3-state Potts model on the stretched diamond lattice, with J₁, J₂ and J₃

The infinite stretched diamond lattice has sites (0,0,0), (1,1,1), repeated with periods (2,2,0), (2,−2,0) and (2,0,2), with metric R² = x² + y² + 3z². Each site has one of 3 colours s, and H = Σ J δ(sᵢ, sⱼ), counting each pair once, with couplings labelled by symmetry class.

class | R² | example | pairs per site
1 | 5 | (0,0,0) to (1,1,1) | 2
2 | 8 | (0,0,0) to (2,2,0) | 2
3 | 13 | (0,0,0) to (−3,1,1) | 4

Bound the ground-state energy per site, E₀, for (J₁, J₂, J₃) = (−5, −2, 2), (12, −2, −3) and (−10, 11, 2).

With spatial averages P = ⟨δ(sᵢ, sⱼ)⟩, the energy per site is E = 2J₁P₁ + 2J₂P₂ + 4J₃P₃. An inequality that holds in every state of a small cluster can be averaged over all the cluster's symmetry images. That makes it a linear constraint on these moments in any configuration, periodic or not. Below, a, b, c, … are the values on a cluster's sites, in order, and brackets give the classes of their pairs. Each step adds a constraint that the last optimum violates, and minimizes E again. The steps were picked from a wider search, with the final certificate known.

For (−5, −2, 2), E = −10P₁ − 4P₂ + 8P₃. Term by term, E ≥ −14 at the moments (P₁, P₂, P₃) = (1, 1, 0).
On the right triangle a (0,0,0), b (−2,2,0), c (1,1,1) [ac in class 1; ab in 2; bc in 3], weights −1, 1, 1 give ⟨Σ N²⟩ = 3 − 2P₁ − 2P₂ + 2P₃ ≥ 1, or L₁ = 1 − P₁ − P₂ + P₃ ≥ 0. Here N is the total weight of the sites of one colour, and 3 integers with a given sum have the least Σ N² when as equal as possible. It was −1 at the last optimum; now linear programming gives E ≥ −10 at (1, 0, 0).
On the triangle a (0,0,0), b (2,2,0), c (1,1,1) [ac, bc in 1; ab in 2], weights 1, 1, −1 give ⟨Σ N²⟩ = 3 − 4P₁ + 2P₂ ≥ 1, or L₂ = 1 − 2P₁ + P₂ ≥ 0. It was −1; now E ≥ −8 at (2/3, 1/3, 0).
On the tetrahedron a (0,0,0), b (2,2,0), c (3,−1,1), d (1,1,1) [ad, bd in 1; ab, cd in 2; ac, bc in 3], weights 1, 1, 1, −1 give ⟨Σ N²⟩ = 4 − 4P₁ + 4P₃ ≥ 1+1, or L₃ = 1 − 2P₁ + 2P₃ ≥ 0. It was −1/3; now E ≥ −15/2 at (3/4, 1/2, 1/4).
The certificate is E + 15/2 = 5L₁ + L₂ + (3/2)L₃, in which no term is negative. From above, a search of periodic cells suggests colour 1 where x + y − z ≡ 0, 1 mod 8; otherwise colour 2 (4-site cell). Per cell 6 of 8, 4 of 8 and 4 of 16 pairs are alike, which matches the optimum, so E₀ = −15/2.
Relative to the ordering energy (a uniformly random configuration’s energy minus this one’s), −2 + 15/2 = 11/2, the gap went 118%, 45%, 9.1%, 0, and dropping one constraint reopens it to 45% (L₁), 9.1% (L₂) or 9.1% (L₃). For general couplings the multipliers are −J₁ − 2J₂ − 2J₃ on L₁, −J₁ − 2J₃ on L₂ and (J₁ + 2J₂ + 6J₃)/2 on L₃. Varying J₃ alone, the proof holds for 3/2 ≤ J₃ ≤ 5/2. Below 3/2 the structure is beaten by colour 1 everywhere, with moments (1, 1, 1). Above 5/2 it is beaten by colour 1 where x − y ≡ 0 mod 3; colour 2 for 1; otherwise colour 3 (6-site cell), with moments (1/2, 1/2, 0).

For (12, −2, −3), E = 24P₁ − 4P₂ − 12P₃. With L₁ to L₃, E ≥ −16 at (0, 1, 1).
On the sites of L₁, weights 1, −1, 1 give ⟨Σ N²⟩ = 3 + 2P₁ − 2P₂ − 2P₃ ≥ 1, or L₄ = 1 + P₁ − P₂ − P₃ ≥ 0. It was −1; now E ≥ −12 at (0, 0, 1).
On (0,0,0), (2,2,0), (3,−1,1) [ab in 2; ac, bc in 3], weights 1, 1, −1 give ⟨Σ N²⟩ = 3 + 2P₂ − 4P₃ ≥ 1, or L₅ = 1 + P₂ − 2P₃ ≥ 0. It was −1; now E ≥ −28/3 at (0, 1/3, 2/3).
On the sites of L₃, weights 1, 1, −1, 1 give ⟨Σ N²⟩ = 4 + 4P₁ − 4P₃ ≥ 1+1, or L₆ = 1 + 2P₁ − 2P₃ ≥ 0. It was −1/3; now E ≥ −8 at (0, 1/2, 1/2).
On a (1,−1,−1), b (3,1,−1), c (2,−2,0), d (0,0,0), e (4,0,0), f (2,2,0), g (3,−1,1), k (1,1,1), l (2,0,2), with [ab] for δ(a, b), add these lines, whose means follow the arrows:
  11([cg] + [dk] + [eg] + [fk]) + 8([ac] + [ad] + [be] + [bf]) + 3([gl] + [kl]) → 82P₁
  3([ce] + [df]) − 8([ab] + [gk]) → −10P₂
  −5([ae] + [af] + [bc] + [bd] + [ck] + [dg] + [ek] + [fg]) → −40P₃
  3([cl] + [dl] + [el] + [fl]) − 3([ag] + [ak] + [bg] + [bk]) → 0, in a further class 4, with R² = 16
Over 3⁹ states the least sum is −22, so L₇ = 11 + 41P₁ − 5P₂ − 20P₃ ≥ 0. It was −3/2; now E ≥ −36/5 at (0, 3/5, 2/5).
The certificate is E + 36/5 = (4/3)L₄ + (8/15)L₇ + (4/5)P₁. Take colour 1 at (0,2,−2), (2,−2,0), (0,0,0), (−3,1,1), (5,1,1), (−1,3,1), (3,3,1), (1,5,1), (0,−2,2), (2,0,2); colour 2 at (1,3,−1), (0,−4,0), (−4,0,0), (−2,2,0), (4,4,0), (−1,−1,1), (3,−1,1), (1,1,1), (1,3,3), (0,0,4); otherwise colour 3, with periods (6,0,−2), (4,6,2), (4,−6,2) (30-site cell). Per cell 0 of 60, 24 of 60 and 54 of 120 pairs are alike, and the moments are (0, 2/5, 9/20), so −36/5 ≤ E₀ ≤ −7. The gap, (4/3)·(3/20) = 1/5, comes from L₄ = 3/20. The search did not close it.
Relative to the ordering energy, 8/3 + 7 = 29/3, the gap went 93%, 52%, 24%, 10%, 2.1%, and dropping one constraint widens it to 7.4% (L₄) or 10% (L₇). The simpler choice of colour 1 at (0,0,0), (−1,1,3); colour 2 at (1,5,1), (0,2,2); otherwise colour 3, with periods (2,−2,0), (4,4,0), (2,2,4) (8-site cell) has moments (1/8, 1/2, 5/8), so the certificate's nonzero terms are L₇ = 9/8 and P₁ = 1/8, and it lies (8/15)·(9/8) + (4/5)·(1/8) = 7/10 above the lower bound.

For (−10, 11, 2), E = −20P₁ + 22P₂ + 8P₃. With L₁ to L₇, E ≥ −10 at (1/2, 0, 0).
On the parallelogram a (0,0,0), b (2,2,0), c (−3,1,1), d (−1,3,1) [ab, cd in 2; ac, ad, bd in 3; bc in a further class 6, with R² = 29], unit weights give ⟨Σ N²⟩ = 4 + 4P₂ + 6P₃ + 2P₆ ≥ 4+1+1, or −1 + 2P₂ + 3P₃ + P₆ ≥ 0. On the tetrahedron a (4,0,0), b (0,4,0), c (−1,−1,1), d (3,3,1) [ad, bd in 3; ac, bc in 6; ab, cd in a further class 7′, with R² = 32], weights 1, 1, −1, 1 give ⟨Σ N²⟩ = 4 + 4P₃ − 4P₆ ≥ 1+1, or 1 + 2P₃ − 2P₆ ≥ 0. Adding these two with weights 2 and 1 cancels P₆ and leaves L₈ = −1 + 4P₂ + 8P₃ ≥ 0. It was −1; now E ≥ −9 at (1/2, 0, 1/8).
The certificate is E + 9 = 10L₂ + L₈ + 8P₂. Take colour 1 where 5x + y + 3z ≡ 0, 1, 4, 21 mod 24; colour 2 for 13, 16, 17, 20; otherwise colour 3 (12-site cell). Per cell 12 of 24, 0 of 24 and 6 of 48 pairs are alike, which matches the optimum, so E₀ = −9.
Relative to the ordering energy, 10/3 + 9 = 37/3, the gap went 8.1%, 0, and dropping one constraint reopens it to 57% (L₂) or 8.1% (L₈). As P₃ = 1/8 + (1/8)L₈ − (1/2)P₂, any configuration within ε of E₀ has 1/8 − (1/16)ε ≤ P₃ ≤ 1/8 + (1/8)ε.

The searches whose results were kept took 2 s.